Flux 0 or π in the t–J model on a chain with triangles, four-rings and five sites per cell

Spin-½ electrons move on an infinite one-dimensional lattice with sites A, B, C, D and E in each cell, and the operators c are projected so that no site is doubly occupied. Each cell's bonds, with the far end's cell offset in brackets, are of four types:
  α: A–B, A–D, B–E, D–E
  β: A–C, C–E
  γ: B–D
  δ: A–C(1), C–E(1)
Coordination numbers are 4 for A, C and E, and 3 for B and D.

  H = Σ_bonds [−t T_ij + J(S_i·S_j − (1/4) n_i n_j)],

with T_ij = Σ_σ (c†_iσ c_jσ + h.c.), n_i = n_i↑ + n_i↓ and S_i the spin at i. Here t = 1 and J = 2. In a second model t has the opposite sign on B–D, in every cell. Which has the lower ground-state energy per site e, at n = 1/10, 1/5, 2/5, 3/5 and 4/5 electrons per site?

Bounds are rounded outwards (lower ones down, upper ones up). Gaps come from the printed numbers.

Only the product of signs around a ring matters. The mean diagonal element of the k-th power of the matrix −t_ij sums closed walks of k steps. For k = 2 to 5 it is 3.6, −2.4, 29.2 and −32 in the first model, and 3.6, 2.4, 29.2 and 32 in the second, so rings of three sites tell them apart.

Lower bounds come from Anderson's argument. In a symmetry-averaged state equivalent terms have equal means, so one cell of H − μ Σ n_i has the same mean as any cluster operator h with the same total coefficient for each type of term. That mean is at least the lowest level of h over all particle numbers. The equivalent sites are A ~ E and B ~ D. In the second model the symmetries may change signs of c, so within a type a hopping on a reversed bond counts with a minus sign. The coefficients are optimized on the sites A0 B0 C0 D0 C1, and then on A0 B0 C0 D0 E0 A1 B1 C1 D1 E1, in 2 s a point. Sites are named by position, so B1 is site B of cell 1. Upper bounds are from matrix-product states of bond dimension up to 56. The gap between the two is given relative to the energy that the upper bound gains over uncorrelated sites, filled at random.

For the first model at n = 2/5, with sites numbered from 1 as listed, the coefficients on five sites, at μ = −3.25, round to
  h = −4(T_12 + T_14)/2 − 2 T_13 − T_24 − 2 T_15 + 8(S_1·S_2 + S_1·S_4)/2 + 4 S_1·S_3 + 2 S_2·S_4 + 4 S_1·S_5 − 2(n_1 n_2 + n_1 n_4)/2 − n_1 n_3 − 0.5 n_2 n_4 − n_1 n_5 + 6.5 n_1 + 6.5(n_2 + n_4)/2 + 1.62 n_3 + 1.63 n_5.
With 0, 1, 2, … electrons the lowest levels are about 0.00, −0.42, −0.806, 0.81, 2.60, 6.25. The proved minimum gives e ≥ [−0.8058 − 3.25 × 2]/5 ≥ −1.462.

For the second, the coefficients on five sites, at μ = −2.45, round to
  h = −4(T_12 + T_14)/2 − 2 T_13 + T_24 − 2 T_15 + 8(S_1·S_2 + S_1·S_4)/2 + 4 S_1·S_3 + 2 S_2·S_4 + 4 S_1·S_5 − 2(n_1 n_2 + n_1 n_4)/2 − n_1 n_3 − 0.5 n_2 n_4 − n_1 n_5 + 4.9 n_1 + 4.9(n_2 + n_4)/2 + 1.22 n_3 + 1.23 n_5.
The levels are about 0.00, −0.84, −1.640, −0.63, 0.24, 2.25. The proved minimum gives e ≥ [−1.6400 − 2.45 × 2]/5 = −1.308.

The table's other lower bounds, including all those on 10 sites, come from separate certificates that are not shown. Unless stated otherwise, what follows uses the better lower bound in each row.
n | model | lower bound, 5 sites | lower bound, 10 sites | upper bound | uncorrelated sites | gap
1/10 | first | −0.368 | −0.368 | −0.359 | −0.009 | 2.6%
1/10 | second | −0.333 | −0.333 | −0.324 | −0.009 | 2.9%
1/5 | first | −0.735 | −0.734 | −0.681 | −0.036 | 8.2%
1/5 | second | −0.665 | −0.663 | −0.602 | −0.036 | 11%
2/5 | first | −1.462 | −1.259 | −1.221 | −0.144 | 3.5%
2/5 | second | −1.308 | −1.071 | −1.024 | −0.144 | 5.3%
3/5 | first | −1.765 | −1.632 | −1.561 | −0.324 | 5.7%
3/5 | second | −1.621 | −1.459 | −1.385 | −0.324 | 7.0%
4/5 | first | −1.977 | −1.946 | −1.884 | −0.576 | 4.7%
4/5 | second | −1.892 | −1.836 | −1.765 | −0.576 | 6.0%

The second energy minus the first lies, at
  n = 1/10: between −0.333 + 0.359 = 0.026 and −0.324 + 0.368 = 0.044, so the first model is lower.
  n = 1/5: between −0.663 + 0.681 = 0.018 and −0.602 + 0.734 = 0.132, so the first model is lower.
  n = 2/5: between −1.071 + 1.221 = 0.15 and −1.024 + 1.259 = 0.235, so the first model is lower.
  n = 3/5: between −1.459 + 1.561 = 0.102 and −1.385 + 1.632 = 0.247, so the first model is lower.
  n = 4/5: between −1.836 + 1.884 = 0.048 and −1.765 + 1.946 = 0.181, so the first model is lower.
The 5-site bounds already decide n = 1/10 and 1/5.